Contact forces on a line: energy bounds for AAABC with masses 1 : 3 : 4

Particles on a continuous line, at zero total momentum, have H = Σpᵢ²/2mᵢ − Σgᵢⱼ δ(xᵢ − xⱼ), with ħ = 1, masses m_A = 1, m_B = 3 and m_C = 4, and couplings g_AA = 1, g_AB = 2, g_AC = −1 and g_BC = 4. Like particles are bosons. Bound the bottom E of the spectrum of AAABC, and test its stability.

Bounds given as decimals are rounded outwards (lower ones down, upper ones up), and decimal values of ε down. Percentages come from the printed numbers.

Pairs. If the kinetic energy is shared out as Σaᵢⱼpᵢⱼ², with pᵢⱼ conjugate to xᵢ − xⱼ, each attractive pair contributes at least −g²/4a. With μ the reduced mass, the naive a = 1/(8μ) drops the pairs' overall motion, and Hall and Post's a = (mᵢ + mⱼ)/(2μΣm) does not. Their optimized version also mixes spectators' momenta into each pᵢⱼ (particles are numbered alphabetically). Percentages are gaps to the best upper bound, relative to its size.
The attractive pairs AA, AB and BC get a = (1/4, 1/6, 7/96) and E ≥ 3 × (−1) + 3 × (−6) − 384/7 = −531/7 (331%), or a = (1/5, 4/15, 49/240) and E ≥ 3 × (−5/4) + 3 × (−15/4) − 960/49 = −1695/49 (97%). With p₁₂ = (p₁ − p₂)/2, p₁₄ = (p₁ − p₄)/2 − (13/41)(p₂ + p₃) − (147/328)p₅ and p₄₅ = (p₄ − p₅)/2 + (1/36)(p₁ + p₂ + p₃), the shares can be a = (0.2814, 0.4323, 0.2881), rounded down, and E ≥ −23.49 (34%).

Orderings. Cut space into the orderings of the particles, and split each contact's g into shares y and y′ for the two orderings that meet there. In one ordering, give the particles numbers u that step up by y from left to right. Completing the squares |∂ᵢΨ + 2mᵢuᵢΨ|², with Σmu shifted to 0, absorbs those shares and leaves the energy ε = −2[Σmu² − (Σmu)²/Σm], so E ≥ min ε. One choice is y = g/2. Another is Barta's, 2mᵢuᵢ = −∂ᵢ ln ψ for ψ = exp(−Σκᵢⱼ|xᵢ − xⱼ|) with κ = μg, and then ε is ψ's local energy. Mirror images are counted together.
Here κ = 1/2 (AA), 3/2 (AB), −4/5 (AC) and 48/7 (BC).
ordering | ε for y = g/2 | 2mu from ψ | its ε
AAABC | −881/20 | −17/10, −7/10, 3/10, −33/14, 156/35 | −5.15
AAACB | −89/5 | −17/10, −7/10, 3/10, −324/35, 159/14 | −33.95
AABAC | −209/20 | −17/10, −7/10, −75/14, 33/10, 156/35 | −14.41
AABCA | −166/5 | −17/10, −7/10, −75/14, 212/35, 17/10 | −12.51
AACAB | −41/20 | −17/10, −7/10, −268/35, −13/10, 159/14 | −31.37
AACBA | −489/20 | −17/10, −7/10, −268/35, 117/14, 17/10 | −22.11
ABAAC | −209/20 | −17/10, −117/14, 23/10, 33/10, 156/35 | −23.66
ABACA | −26/5 | −17/10, −117/14, 23/10, 212/35, 17/10 | −21.77
ACAAB | −26/5 | −17/10, −212/35, −23/10, −13/10, 159/14 | −31.02
BAAAC | −209/20 | −159/14, 13/10, 23/10, 33/10, 156/35 | −32.92
Halving is limited by AAABC, where u = (0, 1/2, 1, 2, 4) and E ≥ −2[309/4 − (47/2)²/10] = −881/20 (151%). Barta's choice is limited by AAACB, and gives E ≥ −33.95 (93%).

Best shares. Maximizing min ε, with y + y′ ≥ g at each contact, is a convex problem, whose solution is rounded here. The last column compares its multipliers with the orderings' probabilities in the best one-term trial state, each rounded so that they add up to 1.
ordering | y | ε | probability
AAABC | 0.5, 0.5, −0.47, 1.87 | −18.06 | 0.133 / 0.185
AAACB | 0.5, 0.5, −0.81, 2.13 | −18.09 | 0.144 / 0.133
AABAC | 0.5, −0.05, 2.47, −0.92 | −18.16 | 0.068 / 0.066
AABCA | 0.5, −0.37, 1.95, −0.08 | −18.08 | 0.224 / 0.240
AACAB | 0.5, −0.34, −0.19, 2.24 | −18.03 | 0.052 / 0.043
AACBA | 0.5, −0.46, 2.05, −0.24 | −18.15 | 0.230 / 0.218
ABAAC | 0.21, 2.05, 0.5, −1.03 | −18.06 | 0.032 / 0.021
ABACA | −0.06, 2.37, −0.54, 0.03 | −18.00 | 0.085 / 0.075
ACAAB | 0.1, −0.66, 0.5, 2.06 | −18.04 | 0.022 / 0.015
BAAAC | 1.79, 0.5, 0.5, −1.1 | −18.16 | 0.010 / 0.004
So E ≥ −18.16, and with six decimals in y, E ≥ −18.09 (2.9%, 0.1 s).

Upper bounds. The state exp(−Σ c × gap between neighbours) is continuous if each rate c depends only on the two groups that the gap separates, and an ordering then has weight Π1/c, as does its mirror image.
Barta's ψ has c = 17/10 (A|AABC), 159/14 (B|AAAC), 156/35 (C|AAAB), 12/5 (AA|ABC), 352/35 (AB|AAC), 543/70 (AC|AAB) and 21/10 (BC|AAA), and the weighted mean of its unrounded ε gives E ≤ −15.96. Rates (1.9, 9.6, 6.9, 3, 9.6, 8.7, 3.1) give −17.32, and a sum of six such terms gives −17.58 (3.7 s).

Result. The same method bounds the fragments, whose energies are the break-up thresholds. For the whole cluster, −18.09 ≤ E ≤ −17.58. The thresholds obey E(AABC) ≥ −15.76, E(AAA) + E(BC) ≥ −14.72, E(ABC) + E(AA) ≥ −14.63 and E(AAAB) ≥ −7.75, and the rest are no lower than the last, so AAABC is stable by at least 1.8.